Quantum free energy of a quartic–sextic well at T = 1

With ħ and Boltzmann's constant 1, H = p²/2 + V on the whole line, and V = x⁶ + x⁴ − x². Bound F = −T ln Z, where Z = tr e^(−H/T).

Bounds are rounded outwards (lower ones down, upper ones up), and the gaps between them come from the printed numbers, unless stated otherwise.

Take a Gaussian state centred at 0 with variances 1/4 in x and 7/5 in p. By Wick, ⟨x⁶⟩ = 15/64, ⟨x⁴⟩ = 3/16 and ⟨x²⟩ = 1/4, so ⟨H⟩ = 7/10 + 15/64 + 3/16 − 1/4 = 279/320. The variances' product is (n + ½)² = 7/20, and that Bose occupation n gives the entropy S = (n + 1)ln(n + 1) − n ln n ≈ 0.3146. Any state has ⟨H⟩ − TS ≥ F (Gibbs–Bogoliubov), so F ≤ 0.5573.

Oscillator states |n⟩ of frequency 5/2 have ⟨H⟩ = (4/25)n³ + (12/25)n² + (141/100)n + 133/200, whose lowest values are 0.665, 2.715, 6.685, 13.535, 24.225. By Peierls's inequality their Boltzmann factors sum to at most Z, so all those with n ≤ 39 together give F ≤ 0.5418.

From below, V = (55/49)x² − 240/343 + P with P = (x² + 15/7)(x² − 4/7)² ≥ 0. Dropping P lowers every level, and leaves a harmonic well with floor −240/343 and ω² = 110/49. The floor plus T ln(2 sinh(ω/2T)), about −0.69971 + 0.49618, gives F ≥ −0.2036.

Golden–Thompson, tr e^(A+B) ≤ tr e^A e^B, puts F above its classical value: Z ≤ √(T/2π) ∫e^(−V/T). The first factor is 0.3989423, and interval arithmetic puts the integral at most 2.0974, so F ≥ 0.1782. Keeping ω²x²/2 with the kinetic energy, for ω = 2, Mehler's kernel gives Z ≤ √(ω/(2π sinh(ω/T))) ∫exp((κx² − V)/T) with κ = ω²/2 − Tω tanh(ω/2T) ≈ 0.4768. The first factor is 0.29625, and with κ unrounded the integral is at most 2.47032, so F ≥ 0.3122.

Jensen's inequality for paths about their centroid (Feynman–Hibbs) smears V with variance 1/(12T) = 1/12 into x⁶ + (9/4)x⁴ − (3/16)x² − 31/576. The same formula then bounds Z from below, with an integral of at least 1.5314, so F ≤ 0.4928. Binding paths to their centroid with frequency ω = 8/3 (Feynman–Kleinert) cuts the variance to v = (T/ω²)(u coth u − 1) ≈ 0.074877, where u = ω/2T, and adds T ln(sinh u/u) − ω²v/2 ≈ 0.01426. The potential is then about x⁶ + 2.123x⁴ − 0.2984x² − 0.03750. Unrounded, it gives an integral of at least 1.5596149, so F ≤ 0.4745.

Another split, picked for its gap in a larger basis, is V = (35/4)x² − 9 + P with P = (x² + 4)(x² − 3/2)². Now keep P, and let Π project on the harmonic well's lowest states. The levels of ΠHΠ bound F from above. Replacing P by the smaller PΠ(ΠPΠ)⁻¹ΠP (Bazley–Fox) bounds it from below, and changes only finitely many harmonic levels, so the rest sum exactly. Gaps are relative to the estimated mean energy above V's minimum, Δ ≈ 1.05.
states | F ≥ | F ≤ | gap/Δ | time
2 | −0.259 | 0.888 | 109% | <0.01 s
4 | 0.442 | 0.470 | 2.7% | <0.01 s
6 | 0.445 | 0.456 | 1.0% | <0.01 s
8 | 0.44837 | 0.44920 | 0.079% | <0.01 s
12 | 0.448513 | 0.448552 | 0.0037% | <0.01 s
16 | 0.4485246 | 0.4485285 | 0.00037% | <0.01 s
24 | 0.4485257 | 0.4485258 | 9.5×10⁻⁶% | <0.01 s
With 8 states the first levels lie in [0.5915, 0.5921], [2.511, 2.513], [5.53, 5.57], [9.24, 9.28], [13.36, 13.98]. With the first split, 12 states would leave an unrounded gap of 1.1% of Δ. That split's harmonic bound beats the first row's lower bound.

These are the bounds on F over a range of temperatures, with each simple method's parameters chosen anew.
T | harmonic: F ≥ | classical: F ≥ | Mehler: F ≥ | 24 states | Gaussian: F ≤ | Peierls: F ≤ | Hibbs: F ≤ | Kleinert: F ≤
4 | −3.955 | −2.509 | −2.420 | [−2.337, −2.336] | −1.887 | −2.078 | −2.331 | −2.333
2 | −1.151 | −0.413 | −0.305 | [−0.196, −0.195] | 0.028 | −0.043 | −0.179 | −0.184
1 | −0.204 | 0.178 | 0.312 | [0.448, 0.449] | 0.558 | 0.542 | 0.493 | 0.475
1/2 | 0.067 | 0.248 | 0.412 | [0.580, 0.581] | 0.649 | 0.648 | 0.705 | 0.628
1/4 | 0.115 | 0.170 | 0.367 | [0.591, 0.592] | 0.654 | 0.654 | 1.220 | 0.651